Do 4pσ and 4dσ cross in FHe¹⁰⁺?

An electron in ℝ³ has H = −½Δ − 9/r_A − 2/r_B in atomic units, with A and B fixed R apart. In ξ = (r_A+r_B)/R and η = (r_B−r_A)/R, the level 4pσ has axial angular momentum m = 0, 2 nodes in ξ and one node in η, and 4dσ has m = 0, one node in ξ and 2 nodes in η (the names are those of the united atom). Are their energies E(R) ever equal?

Bounds are rounded outwards (lower ones down, upper ones up). The column "apart by at least" and the percentage come from the printed bounds.

4pσ starts from charge 11's 4p as −121/32 − (363/80)R². 3sσ and 4pσ never cross, so at large R they end at −9/2 (n = 3 on A) and −81/32 (n = 4 on A), 4pσ with parabolic numbers n₁ = 2, n₂ = 1. There it is about −81/32 − 2/R + 4/(3R²).
4dσ starts from charge 11's 4d as −121/32 − 0.6482R². 2sσ, 3pσ and 4dσ never cross, so at large R they end at −81/8 (n = 2 on A), −9/2 (n = 3 on A) and −81/32 (n = 4 on A), 4dσ with parabolic numbers n₁ = 1, n₂ = 2. There it is about −81/32 − 2/R − 4/(3R²).
These series put 4pσ lower at small R and 4dσ lower at large R.

With E = −2p²/R², 2r_Ar_B(H−E) is the sum of X = −∂(ξ²−1)∂ + p²(ξ²−1) − 11Rξ on ξ > 1 and Y = −∂(1−η²)∂ + p²(1−η²) − 7Rη on |η| < 1. 4pσ pairs X's third eigenvalue α with Y's second β, and 4dσ the second with the third. As α + β grows with p and vanishes at the level, a level is above a trial energy exactly when its α + β > 0 there. On Laguerre and Legendre series, X and Y are diagonal plus a sum of squares. Dropping the squares beyond a cut gives exact floors under α and β, and zeroing the coefficients beyond it gives ceilings.
At R = 0.3 and p = 0.418, 4pσ has α ≤ −2.45 and β ≤ 2.40, so α + β ≤ −0.05; 4dσ has α ≥ −6.12 and β ≥ 6.18, so α + β ≥ 0.06. So 4pσ < −2(0.418/0.3)² < 4dσ.
At R = 0.5 and p = 0.7, 4pσ has α ≥ −2.64 and β ≥ 2.84, so α + β ≥ 0.2; 4dσ has α ≤ −6.68 and β ≤ 6.54, so α + β ≤ −0.14. So 4dσ < −2(0.7/0.5)² < 4pσ.
Hence they cross between 0.3 and 0.5. At 0.5, cuts at N Laguerre and L Legendre terms give:
N | L | 4dσ | 4pσ | apart by at least | time
4 | 4 | [−4.16, −3.98] | [−4.26, −3.82] | overlap | 9 ms
5 | 4 | [−4.16, −3.98] | [−3.85, −3.82] | 0.13 | 9 ms
5 | 6 | [−3.995, −3.994] | [−3.829, −3.828] | 0.165 | 9 ms

Bisecting [0.3, 0.5], with cuts that enclose each level to 1/30 of their difference before rounding:
R | 4pσ | 4dσ | lower | N, L (each the larger of the two levels')
0.4 | [−3.889, −3.888] | [−3.912, −3.911] | 4dσ | 6, 6
0.35 | [−3.910, −3.909] | [−3.878, −3.877] | 4pσ | 7, 6
0.38 | [−3.89806, −3.89804] | [−3.89738, −3.89736] | 4pσ | 6, 7
0.39 | [−3.894, −3.893] | [−3.905, −3.904] | 4dσ | 6, 6
0.385 | [−3.8960, −3.8957] | [−3.9010, −3.9007] | 4dσ | 6, 6
0.382 | [−3.8972, −3.8971] | [−3.8988, −3.8987] | 4dσ | 6, 6
0.381 | [−3.89761, −3.89760] | [−3.89808, −3.89806] | 4dσ | 6, 7
A crossing lies in [0.38, 0.381], a range of 0.26%. The product RE falls as R grows, by the virial theorem, so the energy there is between 0.381×(−3.8977)/0.38 ≥ −3.908 and 0.38×(−3.898)/0.381 ≤ −3.887, using long cuts for 4pσ's floor at 0.381 and its ceiling at 0.38.

There, uncertified, 4pσ has kinetic energy 3.73, ⟨ξ⟩ = 3.53 and ⟨η⟩ = −0.20 in its eigenfunctions of X and Y, and 4dσ has 4.16, 4.40 and −0.13, so the slopes differ by 0.43/0.380 ≈ 1.1. Both have m = 0, yet the non-crossing rule fails, because α is a further conserved quantity: about −2.58 for 4pσ and −6.31 for 4dσ.

Since RE falls, on a stretch [x, y] the difference 4pσ − 4dσ is at least (y × 4pσ's floor at y − x × 4dσ's ceiling at x)/y:
on [0.87, 1], (0.87×4.22 − 1×3.53)/1 ≥ 0.141;
on [0.77, 0.87], (0.77×4.19 − 0.87×3.6)/0.87 ≥ 0.108;
on [0.696, 0.77], (0.696×4.15 − 0.77×3.65)/0.77 ≥ 0.101;
on [0.641, 0.696], (0.641×4.11 − 0.696×3.7)/0.696 ≥ 0.0852;
on [0.599, 0.641], (0.599×4.08 − 0.641×3.74)/0.641 ≥ 0.0726;
on [0.566, 0.599], (0.566×4.05 − 0.599×3.77)/0.599 ≥ 0.0568;
on [0.54, 0.566], (0.54×4.03 − 0.566×3.79)/0.566 ≥ 0.0548;
on [0.5, 0.501], (0.5×3.99 − 0.501×3.83)/0.501 ≥ 0.152.
With 2 more such stretches, not shown, that excludes a crossing from 0.5 to 1.